Ten spin-½ bosons on Haldane's sphere at 2l = 6 with Coulomb repulsion, total spin 0

N = 10 spin-½ bosons share the 7 orbitals of one Landau level on a sphere, a finite shell with l = 3. That is one flux quantum above the value 2l = (1/2) N of the bosonic integer Hall ν = 2 state. With n_m the number of pairs of angular momentum 2l − m (spin triplets for even m, singlets otherwise), and Haldane's pseudopotentials V_m as coefficients,
H = 1.0196 n₀ + 0.5302 n₁ + 0.4149 n₂ + 0.3622 n₃ + 0.3336 n₄ + 0.3179 n₅ + 0.3109 n₆.
These are the rounded values for 1/r (in units of e²/εℓ) in the n = 0 Landau level, with r the chord in magnetic lengths ℓ and radius √3. There is no neutralizing background. Bound the lowest energy E with total spin S = 0.

Bounds are rounded outwards (lower ones down, upper ones up), and the certificate's constant down. Gaps come from the printed numbers, and the shares of the excess are rounded to sum to 100%.

The 7 numbers n_m ≥ 0 sum to 45, of which S(S + 1)/2 + 3N(N − 2)/8 = 30 are triplets. Spread evenly over the pair states they give 26.98, the mean energy of all 19,404 states with S = S_z = 0. The best S = 0 vector in 10,762 occupation states (0.7 s) gives E ≤ 22.87. Gaps to the upper bound are given as shares of the 4.11 gained below that mean.

Minimizing ⟨H⟩ over mean n_m, under conditions that every state obeys, bounds E from below. The rank-k density multipole has the square G_k = 10 + 2 Σ R_k(m) n_m ≥ 0, where the 6j symbol in R_k(m) = 7(−1)^m{3 3 6−m; 3 3 k} makes it a polynomial in x = (6 − m)(7 − m)/24 − 1: R₁ = x, R₂ = (24 x² + x − 8)/15. The spin density gives G′_k = 30 + 2 (Σ_triplet − 3 Σ_singlet) R_k n_m ≥ 0.
With G₁ alone, the minimum 19.56 has n₁ = 10, n₂ = 30 and n₃ = 5, where R₁ ≈ 0.250, −0.167, −0.500 and G₁ = 0.
With G₁ and G₂ alone, the minimum 21.74 has n₀ = 285/77, n₁ = 15, n₂ = 195/11 and n₆ = 60/7, where R₂ ≈ 0.417, −0.417, −0.500, 1.000 and G₁ = G₂ = 0.
With G₁, …, G₃ alone, the minimum 22.13 has n₀ = 360/77, n₁ = 15, n₂ = 960/77, n₄ = 75/7 and n₆ = 15/7, where R₃ ≈ 0.167, −0.500, 0.167, 0.167, −1.000 and G₁ = G₂ = G₃ = 0.
Each row gives the bound, and the multipole that its minimum violates most (relative to its constant term), both from unrounded n_m.
conditions | E ≥ | gap | worst multipole | time
G_k, k ≤ 1 | 19.56 | 81% | G₂ = −30 | <1 ms
G_k, k ≤ 2 | 21.74 | 27% | G₃ = −15 | <1 ms
G_k, k ≤ 3 | 22.13 | 18% | G′₁ = −10 | <1 ms
all G_k, G′_k | 22.18 | 17% | all ≥ 0 | 2 ms
Onsager's choice, subtracting the potential's own multipole expansion, gives 21.97 (gap 22%).

A rounded certificate for the full linear program subtracts
0.2159 G₁ + 0.1084 G₂ + 0.0258 G₃ + 0.0055 G′₁ + 0.0419 (triplets − 30)
from H, leaving the constant −2.4090 and pair energies ≥ 0.5465. So E ≥ 45·0.5465 − 2.4090 ≥ 22.18. The best trial state's excess of 0.69 over that sits, by unrounded values, in G₂ (43%), G₃ (25%), G′₁ (19%), n₃ (8%) and G₁ (5%).

In all, 22.18 ≤ E ≤ 22.87.

The mean n_m at each optimum, and the structure factor from all the unrounded n_m (uncertified):
m | x | spread evenly | linear program | best trial
0 | 0.75 | 13.93 | 4.90 | 6.71
1 | 0.25 | 7.86 | 13.93 | 10.76
2 | −0.17 | 9.64 | 14.03 | 13.91
3 | −0.50 | 5.00 | 0 | 2.09
4 | −0.75 | 5.36 | 8.93 | 8.25
5 | −0.92 | 2.14 | 1.07 | 2.15
6 | −1.00 | 1.07 | 2.14 | 1.12
G_k/10 for k = 1, …, 6, linear program: 0, 0, 0, 1.27, 1.91, 2.12.
Best trial: 0.02, 0.27, 0.66, 1.27, 1.94, 1.63.

The same conditions, spin by spin:
S | E ≥ | E ≤
0 | 22.18 | 22.87
1 | 22.23 | 22.92
2 | 22.31 | 23.14
3 | 22.45 | 23.31
4 | 22.70 | 23.56
5 | 23.18 | 23.68
The ground state must have S ≤ 4. A Zeeman term −B S_z forces S = 5 when B > 0.98, and can't when 0 ≤ B < 0.06.